Relaxation rate of a birth–death process with self-repressed production

A count n = 0, 1, 2, … rises by one at rate b(n) = 10/(n + 4) (self-repressed production) and falls by one at rate d(n) = 6 min(n, 1) + 0.25 max(n − 1, 0) (service + impatience). Bound the generator's gap Δ, with no cut-off on n.

Bounds are rounded outwards (lower ones down, upper ones up), and the constant B in Hardy's inequality is rounded up. Percentages come from the printed bounds.

For any observable f, the differences f(n+1) − f(n) decay under a tridiagonal matrix whose row n is −d(n), a(n) = b(n) + d(n+1), −b(n+1). Constants drop out, so its lowest level is Δ. A positive trial vector with successive ratios v(n) gives Chen's Barta-type bound Δ ≥ inf κ(n), κ = a(n) − d(n)/v(n−1) − b(n+1)v(n).
With v = 1, κ = (n² + 9n + 60)/[4(n + 4)(n + 5)] for n ≥ 1, and runs 6.5, 7/12, 41/84, 3/7, 7/18, 13/36, …. Its infimum is the limit n → ∞, so Δ ≥ 1/4.
With v = 2, κ = (n³ + 34n² + 165n + 260)/[8(n + 4)(n + 5)] for n ≥ 1, and runs 4.5, 23/12, 2.18, 17/7, 191/72, 103/36, …. Its least value is at n = 1, so Δ ≥ 23/12.

From π(n+1)/π(n) = b(n)/d(n+1), the equilibrium π runs 0.63, 0.26, 0.084, 0.021, 0.0045, …, with median 0. Hardy's inequality gives Δ ≥ 1/(4B), where B is the largest product of a tail's probability and the resistance Σ1/(πb) between it and the median. From the unrounded π, the largest is 0.1107 × 2.549 for n ≥ 2. So Δ ≥ 1/(4 × 0.283) ≥ 0.883.

To force κ ≥ x, take p(n) = b(n+1)v(n) from the pivots p(n) = a(n) − x − b(n)d(n)/p(n−1):
n | b | d | a | p at x = 2.57, rounded down | at 2.58, up
0 | 2.5 | 0 | 8.5 | 5.93 | 5.92
1 | 2 | 6 | 8.25 | 3.656 | 3.643
2 | 5/3 | 6.25 | 49/6 | 2.747 | 2.728
3 | 10/7 | 6.5 | 229/28 | 2.228 | 2.195
4 | 1.25 | 6.75 | 8.25 | 1.892 | 1.827
5 | 10/9 | 7 | 301/36 | 1.68 | 1.524
6 | 1 | 7.25 | 8.5 | – | 1.163
7 | 10/11 | 7.5 | 381/44 | – | 0.2166
8 | 5/6 | 7.75 | 53/6 | – | −23.56
As p(5) ≥ (5/3)b(6), continue with v = 5/3. Then κ(6 + j) − 2.57 ≥ (15j³ + 402j² + 2477j + 1070)/[150(j + 10)(j + 11)] ≥ 0, so Δ ≥ 2.57. The pivot −23.56 shows that a finite block has a level at or below 2.58, so Δ ≤ 2.58.

The same two tests, with x optimized:
pivots kept | tail v | Δ ≥ | Δ ≤ | width over the best upper bound | seconds
2 | 21/10 | 2.19 | 4.91 | 106% | 0.07
3 | 21/10 | 2.44 | 3.56 | 43% | 0.08
5 | 12/7 | 2.563 | 2.75 | 7.3% | 0.08
7 | 11/7 | 2.57452 | 2.595 | 0.80% | 0.08
9 | 3/2 | 2.57480 | 2.5762 | 0.054% | 0.08
10 | 3/2 | 2.57482 | 2.57509 | 0.010% | 0.09
12 | 10/7 | 2.57483 | 2.57484 | <0.001% | 0.09

So 2.57483 ≤ Δ ≤ 2.57484, a width of under 0.001% of the upper bound. Hardy reaches 34% of that bound, and v = 2 reaches 74%. The test function n has ⟨b⟩/Var n ≈ 2.27/0.621, about 1.42 times that bound (uncertified).